Lowest level of a polyomino of 17 squares with attractive walls

· · · A · ·
· · · B C D
· E F G H I
· J K L M ·
N O P · Q ·

In the union of these 17 unit squares, a particle has the energy ∫|∇ψ|² + ∮αψ², so that ∂ψ/∂n + αψ = 0 on the boundary. Here α = −0.5 on every wall. Bound the lowest eigenvalue λ, in the continuum. Where is the coarse lower bound's slack?

Bounds are rounded outwards (lower ones down, upper ones up). Gaps come from the printed bounds.

A constant ψ gives λ ≤ (−0.5×24)/17 = −12/17. Along a straight run of squares, the energy per unit probability is at least the lowest level of an interval with the same length and end coefficients.

direction | runs | length | α at the ends | level ≥
along x | A, Q | 1 | −0.5, −0.5 | −1.090
along x | BCD, NOP | 3 | −0.5, −0.5 | −0.436
along x | EFGHI | 5 | −0.5, −0.5 | −0.318
along x | JKLM | 4 | −0.5, −0.5 | −0.360
along y | ABGL, CHMQ | 4 | −0.5, −0.5 | −0.360
along y | DI | 2 | −0.5, −0.5 | −0.596
along y | EJO, FKP | 3 | −0.5, −0.5 | −0.436
along y | N | 1 | −0.5, −0.5 | −1.090

No square's two runs are cheaper than N's, so slicing gives λ ≥ −1.526.

From above, try a piecewise bilinear ψ with these corner values:

 ·  ·  · 12 12  ·  ·
 ·  ·  ·  7  5  4  5
 ·  6  4  3  3  3  4
 ·  5  3  2  3  4  5
20  9  4  4  5  7  ·
19 12  7  7 12 12  ·

Summed over A to Q, ∫|∇ψ|² = (226 + 64 + 16 + 12 + 30 + 12 + 4 + 4 + 12 + 120 + 16 + 30 + 52 + 508 + 204 + 54 + 226)/6 = 265 and ∫ψ² = (3028 + 760 + 514 + 582 + 744 + 330 + 274 + 382 + 582 + 1050 + 388 + 456 + 838 + 8350 + 2406 + 1116 + 3028)/36 = 2069/3. The integral of ψ² is 5821/3 where α = −0.5. So λ ≤ −4231/4138 ≤ −1.022.

Hersch's method gives each shared edge its own number p, and adds p∫ψ² over that edge to the energy on one side and −p∫ψ² on the other, which changes nothing in total. Each square then separates into intervals with these Robin coefficients at their ends (α at walls), and λ is at least the lowest square's level. The table gives each interval's two coefficients and its ground state, with rounded constants and coordinates measured within the square, and adds up the exact levels, each rounded down.

square | x ends: ground state | y ends: ground state | level ≥
A | (−0.5, −0.5): cosh(1.04x − 0.52) | (0.9, −0.5): sinh(0.210y + 0.24) | −1.090 − 0.045 = −1.135
B | (−0.5, 0.55): sinh(0.470(1−x) + 1.3) | (0.64, −0.9): cosh(0.954y + 0.81) | −0.222 − 0.911 = −1.133
C | (−0.55, −0.07): cosh(0.851(1−x) − 0.082) | (0.25, −0.5): cosh(0.639y + 0.41) | −0.725 − 0.409 = −1.134
D | (0.07, −0.5): cosh(0.735x + 0.096) | (0.01, −0.5): cosh(0.766y + 0.013) | −0.540 − 0.588 = −1.128
E | (−0.5, 0.35): cosh(0.585(1−x) + 0.69) | (−0.22, −0.5): cosh(0.889y − 0.25) | −0.342 − 0.791 = −1.133
F | (−0.35, 0.03): cosh(0.607(1−x) + 0.049) | (−0.18, −0.5): cosh(0.868y − 0.21) | −0.369 − 0.753 = −1.122
G | (−0.03, 0): cosh(0.174(1−x)) | (−0.34, −0.64): cosh(1.05y − 0.34) | −0.031 − 1.098 = −1.129
H | (0, −0.09): cosh(0.305x) | (−0.66, −0.25): cosh(1.02(1−y) − 0.25) | −0.093 − 1.041 = −1.134
I | (0.09, −0.5): cosh(0.724x + 0.12) | (−0.5, −0.01): cosh(0.777(1−y) − 0.013) | −0.525 − 0.604 = −1.129
J | (−0.5, 0.4): cosh(0.557(1−x) + 0.90) | (−0.74, 0.22): cosh(0.904(1−y) + 0.25) | −0.311 − 0.818 = −1.129
K | (−0.4, 0.15): cosh(0.581(1−x) + 0.26) | (−0.71, 0.18): cosh(0.889(1−y) + 0.21) | −0.338 − 0.791 = −1.129
L | (−0.15, −0.54): cosh(0.883x − 0.17) | (−0.5, 0.34): cosh(0.590(1−y) + 0.66) | −0.780 − 0.349 = −1.129
M | (0.54, −0.5): sinh(0.476x + 1.4) | (−0.9, 0.66): cosh(0.950(1−y) + 0.86) | −0.228 − 0.903 = −1.131
N | (−0.5, 0.9): sinh(0.210(1−x) + 0.24) | (−0.5, −0.5): cosh(1.04y − 0.52) | −0.045 − 1.090 = −1.135
O | (−0.9, 0.42): cosh(1.00(1−x) + 0.45) | (−0.5, 0.74): sinh(0.347(1−y) + 0.51) | −1.010 − 0.121 = −1.131
P | (−0.42, −0.5): cosh(0.999x − 0.45) | (−0.5, 0.71): sinh(0.368(1−y) + 0.57) | −0.998 − 0.136 = −1.134
Q | (−0.5, −0.5): cosh(1.04x − 0.52) | (−0.5, 0.9): sinh(0.210(1−y) + 0.24) | −1.090 − 0.045 = −1.135

Hence λ ≥ −1.135, set by A, N and Q. Subdividing tightens this. Each row below uses the optimal p on its grid for the lower bound, and Rayleigh–Ritz with piecewise biquadratic functions for the upper one. Graded parts grow as 1:3:5:… from both ends.

parts per side | numbers p | functions | lower | upper | gap/(−upper) | time
1 | 22 | 93 | −1.133 | −1.107 | 2.3% | 10 ms
2 equal | 112 | 321 | −1.121 | −1.110 | 0.99% | 20 ms
4 graded | 496 | 1185 | −1.1152 | −1.1123 | 0.26% | 60 ms
8 graded | 2080 | 4545 | −1.11334 | −1.11259 | 0.067% | 0.2 s
16 graded | 8512 | 17793 | −1.11284 | −1.11264 | 0.018% | 0.9 s

With undivided squares, the best p makes all 17 levels equal, and their Lagrange multipliers act as probabilities. On the best trial state the 17 inequalities have a total slack of −1.11264 − (−1.133) ≈ 0.020. The shares, uncertified, are:

square | multiplier | trial probability | slack
N | 44.2% | 41.4% | 27.5%
Q | 12.5% | 12.6% | 6.7%
A | 11.6% | 11.6% | 6.1%
O | 9.9% | 9.5% | 25.2%
P | 4.3% | 4.4% | 1.3%
J | 2.8% | 3.4% | 9.2%
M | 2.7% | 2.8% | 6.8%
B | 2.5% | 2.5% | 6.7%
E | 1.8% | 2.2% | <0.1%
K | 1.3% | 1.4% | 1.4%
D | 1.0% | 1.4% | 0.1%
L | 1.1% | 1.4% | 3.4%
I | 1.0% | 1.3% | 0.1%
C | 1.0% | 1.3% | 3.3%
F | 0.9% | 1.1% | 0.1%
H | 0.7% | 0.9% | 1.1%
G | 0.7% | 0.8% | 1.0%